Anticommutation bounds for the Kitaev model in a field on a trivalent cage of 2 triangles, 2 quadrilaterals, 2 pentagons and 3 hexagons

With Pauli matrices X, Y, Z on 14 sites, H is the sum of
−2XᵢXⱼ on i–j = 1–2, 3–4, 5–6, 7–8, 9–13, 10–11, 12–14
−3YᵢYⱼ on i–j = 1–6, 2–3, 4–5, 7–10, 8–9, 11–12, 13–14
−ZᵢZⱼ on i–j = 1–3, 2–11, 4–14, 5–8, 6–7, 9–10, 12–13
−2Zᵢ on every site
Bound its lowest eigenvalue E₀.

Bounds, including those on the stars' eigenvalues, are rounded outwards (lower ones down, upper ones up). Percentages come from the printed bounds.

The 35 terms alone give E₀ ≥ −21×2 − 7×3 − 7×1 = −70. If strings P anticommute in pairs, (Σ cP)² = Σ c². Split H into such groups, and add up their minima:
  −2X₁X₂ − 3Y₁Y₆ − 2Z₁ ≥ −√17
  −2X₃X₄ − 3Y₂Y₃ − 2Z₃ ≥ −√17
  −2X₅X₆ − 3Y₄Y₅ − 2Z₅ ≥ −√17
  −2X₇X₈ − 3Y₇Y₁₀ − 2Z₇ ≥ −√17
  −2X₉X₁₃ − 3Y₈Y₉ − 2Z₉ ≥ −√17
  −2X₁₀X₁₁ − 3Y₁₁Y₁₂ − 2Z₁₁ ≥ −√17
  −2X₁₂X₁₄ − 3Y₁₃Y₁₄ − 2Z₁₄ ≥ −√17
  the 14 terms left, one by one, ≥ −21
So E₀ ≥ −7×√17 − 7×1 − 7×2 ≥ −49.862.

Halving some terms between two groups does better:
  −X₁X₂ − 1.5Y₁Y₆ − 2Z₁ ≥ −√7.25
  −X₁X₂ − 1.5Y₂Y₃ − 2Z₂ ≥ −√7.25
  −X₃X₄ − 1.5Y₂Y₃ − 2Z₃ ≥ −√7.25
  −X₃X₄ − 1.5Y₄Y₅ − 2Z₄ ≥ −√7.25
  −X₅X₆ − 1.5Y₁Y₆ − 2Z₆ ≥ −√7.25
  −X₅X₆ − 1.5Y₄Y₅ − 2Z₅ ≥ −√7.25
  −X₇X₈ − 1.5Y₇Y₁₀ − 2Z₇ ≥ −√7.25
  −X₇X₈ − 1.5Y₈Y₉ − 2Z₈ ≥ −√7.25
  −X₉X₁₃ − 1.5Y₈Y₉ − 2Z₉ ≥ −√7.25
  −X₉X₁₃ − 1.5Y₁₃Y₁₄ − 2Z₁₃ ≥ −√7.25
  −X₁₀X₁₁ − 1.5Y₇Y₁₀ − 2Z₁₀ ≥ −√7.25
  −X₁₀X₁₁ − 1.5Y₁₁Y₁₂ − 2Z₁₁ ≥ −√7.25
  −X₁₂X₁₄ − 1.5Y₁₁Y₁₂ − 2Z₁₂ ≥ −√7.25
  −X₁₂X₁₄ − 1.5Y₁₃Y₁₄ − 2Z₁₄ ≥ −√7.25
  the 7 terms left, one by one, ≥ −7
So E₀ ≥ −14×√7.25 − 7×1 ≥ −44.697.

Or split H into stars, each with the field on a site and half of each of its bonds. Their lowest eigenvalues are at least −3.083 for {1…14}, so E₀ ≥ −43.162.

From above, take a stabilizer state with Z₁ = Z₂ = Z₃ = Z₄ = Z₅ = Z₆ = Z₇ = Z₈ = Z₉ = Z₁₀ = Z₁₁ = Z₁₂ = Z₁₃ = Z₁₄ = +1. Then Z₁Z₃ = Z₁·Z₃ = +1, Z₂Z₁₁ = Z₂·Z₁₁ = +1, Z₄Z₁₄ = Z₄·Z₁₄ = +1, Z₅Z₈ = Z₅·Z₈ = +1, Z₆Z₇ = Z₆·Z₇ = +1, Z₉Z₁₀ = Z₉·Z₁₀ = +1 and Z₁₂Z₁₃ = Z₁₂·Z₁₃ = +1. The other 14 terms average 0, as each anticommutes with one of these (X₁X₂ with Z₁, X₃X₄ with Z₃, X₅X₆ with Z₅, X₇X₈ with Z₇, X₉X₁₃ with Z₉, X₁₀X₁₁ with Z₁₀, X₁₂X₁₄ with Z₁₂, Y₁Y₆ with Z₁, …). So E₀ ≤ −14×2 − 7×1 = −35.

A Lanczos vector on 16,384 states certifies E₀ ≤ −41.95543. Relative to that upper bound, the groups are 6.5% off, the stars 2.9% and the stabilizer state 17%. A moment bound minimizes ⟨H⟩ requiring only ⟨O†O⟩ ≥ 0, for O in the span of 1 and:
  the 42 single Paulis (191 moments after symmetry): E₀ ≥ −45.413, 8.2% off
  the 35 terms, knowing only which anticommute (Lovász): E₀ ≥ −43.151, 2.8% off
  the terms, with their true products (539 moments, 0.1 s): E₀ ≥ −42.310, 0.85% off
  + all strings on a site or bond (3241 moments, 10 s): E₀ ≥ −41.977, 0.051% off
  + products of touching terms (4818 moments, 25 s): E₀ ≥ −41.9635, 0.019% off

Uncertified means of each type of term:
term | Lovász | last relaxation | a ground state
XX | 0.324 | 0.271 | 0.269
YY | 0.487 | 0.432 | 0.431
ZZ | 0.811 | 0.739 | 0.738
Z | 0.811 | 0.855 | 0.856